Weighted clusters for a compass–Heisenberg-type model on a 1/8-depleted body-centred cubic lattice, K = (−1, −1, −1), J = −0.3

Spins 1/2 with Pauli matrices σ = (X, Y, Z) sit on an infinite body-centred cubic lattice with 1/8 of its sites removed. Its 3D cell has seven sites (A1, A2, B, C1 to C4), and C4(0,0,1) is C4 shifted by (0,0,1) cells. Each cell's 24 bonds form three symmetry classes:
class 1, K₁ = −1: x-bonds A1–C2, A1–C4(0,0,1), A2–C1(−1,0,0), A2–C3(−1,−1,−1); z-bonds A1–C1, A1–C3, A2–C2(−1,−1,0), A2–C4(−1,0,0) (making sheets)
class 2, K₂ = −1: y-bonds A1–C1(−1,0,0), A1–C2(−1,0,0), A1–C3(−1,0,0), A1–C4(−1,0,1), A2–C1, A2–C2(0,−1,0), A2–C3(0,−1,−1), A2–C4 (making sheets)
class 3, K₃ = −1: x-bonds B–C1(−1,0,0), B–C2, B–C3(−1,0,−1), B–C4; z-bonds B–C1, B–C2(−1,0,0), B–C3(0,0,−1), B–C4(−1,0,0) (making one-dimensional strands)
H = Σ K σᵞᵢσᵞⱼ + J Σ σᵢ·σⱼ counts each bond once, with J = −0.3. Here γ is the bond's own axis. Bound the ground-state energy per site, e.

Bounds are rounded outwards (lower ones down, upper ones up). Unless stated otherwise, gaps and percentages come from the printed numbers.

Let k₁, k₂, k₃ be the means of ⟨σᵞσᵞ⟩ over each class and c₁, c₂, c₃ those of ⟨σ·σ⟩ over each class. Then e = −(8/7)k₁ − (8/7)k₂ − (8/7)k₃ − (12/35)c₁ − (12/35)c₂ − (12/35)c₃. A symmetry that permutes the bonds' axes permutes X, Y and Z with them, by a rotation that includes time reversal if the permutation is odd. One bond is diagonal in Bell states, with levels 1.9, 0.7, −1.3, −1.3. Term by term, e ≥ −(24/7) × 1.3 > −4.4572.

Any state bounds e from above. These repeat a unit along the given cell vectors, perhaps with commuting or disjoint gates on top, so that interval arithmetic can evaluate them on the infinite lattice.
optimized unit | repeated by | e ≤
seven unentangled spins | (1,0,0) (0,1,0) (0,0,1) | −2.2609
seven spins with 24 commuting gates exp(−iθSᶻSᶻ), one a bond, in local axes | (1,0,0) (0,1,0) (0,0,1) | −2.3559
one 14-site cluster | (2,0,0) (1,0,−1) (1,−1,0) | −2.3225
one 16-site and one 12-site cluster joined by seven 4-site gates | (2,0,0) (0,1,1) (0,1,−1) | −2.3444

For Anderson's cluster bound, spread one cell's total couplings, −8 for k₁, −8 for k₂, −8 for k₃, −2.4 for c₁, −2.4 for c₂ and −2.4 for c₃, over the matching terms in a cluster, to make an operator W. Averaged over its symmetry copies, ⟨W⟩ = 7e in the ground state, so e ≥ λ/7 for its lowest eigenvalue λ. The weights can be tuned, and other terms added with weights that cancel over equivalent places, since neither changes that average. These are five of 35 clusters tried with tuned weights, each the best trade-off of bound and simplicity in its size range, except IV, picked as a weaker contrast:
I, a square with two of its 16 neighbours: A1, C1, B, C2, A1(1,0,0), B(1,0,0)
II, a square with four of its 16 neighbours: A1, C1, B, C2, A1(1,0,0), B(1,0,0), C1(−1,0,0), C2(−1,0,0)
III, C1 with its six neighbours and four further sites: C1, A1, A2(1,0,0), A2, A1(1,0,0), B, B(1,0,0), C2, C4, C1(1,0,0), C1(−1,0,0)
IV, A1 with its eight neighbours and two further sites: A1, C1(−1,0,0), C2(−1,0,0), C3(−1,0,0), C4(−1,0,1), B, B(0,0,1), C1, C2, C3, C4(0,0,1)
V, B with its eight neighbours and four further sites: B, C1, C2, C4, C1(−1,0,0), C2(−1,0,0), C3(0,0,−1), C4(−1,0,0), C3(−1,0,−1), A1, A2, A1(0,0,−1), A2(0,1,0)

The table has certified lower bounds on e, with the number of free weights in brackets. The gap is from a row's best bound to the best trial state's energy, relative to that energy's magnitude, 2.3559.
cluster | sites | bonds by class | equal weights | tuned weights | added pair terms | added four-site terms | gap | seconds
I | 6 | 2+2+4 | −2.7887 | −2.7449 (2) | −2.6206 (6) | none free | 11% | 0.2
II | 8 | 2+4+6 | −2.6339 | −2.5990 (6) | −2.5303 (17) | not run | 7.4% | 0.3
III | 11 | 6+6+8 | −2.6582 | −2.4972 (14) | −2.4515 (41) | not run | 4.1% | 10
IV | 11 | 4+4+8 | −2.7308 | −2.6820 (2) | −2.5306 (12) | not run | 7.4% | 1
V | 13 | 8+8+8 | −2.6426 | none free | −2.5230 (3) | not run | 7.1% | 12
On III, tuned weights close 53% of the gap from −2.6582 and added pair terms 15%. The 11 sites of III beat the 13 of V by 0.0715.

Number the sites of II from 1 to 8. Each row's terms share its weight evenly.
for | terms | equal weight | mean in a ground state of that W | tuned weight
k₁ | 1–2, 1–4 | −8 | 0.472 | −8
k₂ | 1–7, 1–8 | −4 | 0.571 | −4.5
k₂ | 2–5, 4–5 | −4 | 0.666 | −3.5
k₃ | 2–3, 3–4 | −8/3 | 0.470 | −3.3
k₃ | 2–6, 4–6 | −8/3 | 0.331 | −3.4
k₃ | 3–7, 3–8 | −8/3 | 0.518 | −1.3
c₁ | 1–2, 1–4 | −2.4 | 0.927 | −2.4
c₂ | 1–7, 1–8 | −1.2 | 0.865 | 0.1
c₂ | 2–5, 4–5 | −1.2 | 0.789 | −2.5
c₃ | 2–3, 3–4 | −0.8 | 0.821 | 0.4
c₃ | 2–6, 4–6 | −0.8 | 0.909 | −0.8
c₃ | 3–7, 3–8 | −0.8 | 0.751 | −2
Equal weights let k₃ be 0.331 on 2–6 but 0.518 on the equivalent 3–7. Tuning gives these two terms the weights −1.7 and −0.65, and both means become 0.384 in a mixture of the tuned W's lowest states. With these rounded weights, interval Cholesky factorization proves W ≥ −18.1941, so e ≥ −2.5992. The table's −2.5990 comes from a separate certificate, with the weights tuned to seven decimals.

That optimum still tells apart operators that the lattice makes equivalent. Added terms equalize the sets (a), (b) and (c) in turn, each the best of up to four tried, using three of the eleven further free weights.
set | added terms | mean just before its turn | weight
(a) | Y₂Y₄ | 0.430 | −1.97
(a) | Y₇Y₈ | 0.767 | 1.97
(b) | X₁X₃, Z₁Z₃ | 0.312 | 1.39
(b) | X₅X₆, Z₅Z₆ | 0.249 | −1.39
(c) | X₂X₄, Z₂Z₄ | 0.209 | −1.06
(c) | X₇X₈, Z₇Z₈ | 0.275 | 1.06
The twelve earlier weights are now −8, −4.96, −3.04, −3.61, −4.03, −0.36, −2.4, −2.43, 0.03, 0.21, −1.66, −0.95. With this rounding, W ≥ −17.7517, so e ≥ −2.5360, a gain of 0.0632. With unrounded weights, the three steps bring 81.4%, 9.4% and 9.2% of the gain. The table's −2.5303 comes from a separate certificate, with all 17 free weights tuned to seven decimals.

The best lower bound is the table's entry for III with added pair terms, whose certificate isn't printed. So −2.4515 ≤ e ≤ −2.3559, which is 0.0950 to 0.1906 below the unentangled state's −2.2609. Diagonalizing 14 sites with periods (2,0,0) (0,1,0) (0,0,1) gives an uncertified −2.3762.
uncertified mean | optimum of cluster III | best trial state | difference × coefficient in e
k₁ | 0.3564 | 0.2210 | 0.1547
k₂ | 0.5747 | 0.6781 | −0.1182
k₃ | 0.4191 | 0.3319 | 0.0997
c₁ | 0.9106 | 0.9555 | −0.0154
c₂ | 0.9065 | 0.9475 | −0.0141
c₃ | 0.8326 | 0.8653 | −0.0112
The last column adds up to 0.0955, which differs from cluster III's gap of 0.0956 owing to rounding.

Retuning cluster III, without added terms, at other values of J gives these bounds, beside some of its uncertified means:
J | e ≥ | c₁ | c₂ | c₃
−0.9 | −4.4081 | 0.97 | 0.96 | 0.95
−0.7 | −3.7541 | 0.96 | 0.95 | 0.93
−0.5 | −3.1135 | 0.94 | 0.92 | 0.90
−0.1 | −1.9410 | 0.74 | 0.76 | 0.66
0.1 | −1.5971 | 0.03 | 0.60 | 0.24
0.5 | −1.3708 | −0.65 | 0.67 | 0.0002
Used as a trial state at another J, the original ground state has energy e + ((8/7)c₁ + (8/7)c₂ + (8/7)c₃)(J + 0.3), which can't be below that row's bound. Since e ≤ −2.3559, J = −0.1 gives (8/7)c₁ + (8/7)c₂ + (8/7)c₃ ≥ (−1.9410 + 2.3559)/0.2 ≥ 2.074 and J = −0.9 gives (8/7)c₁ + (8/7)c₂ + (8/7)c₃ ≤ (−4.4081 + 2.3559)/(−0.6) ≤ 3.421.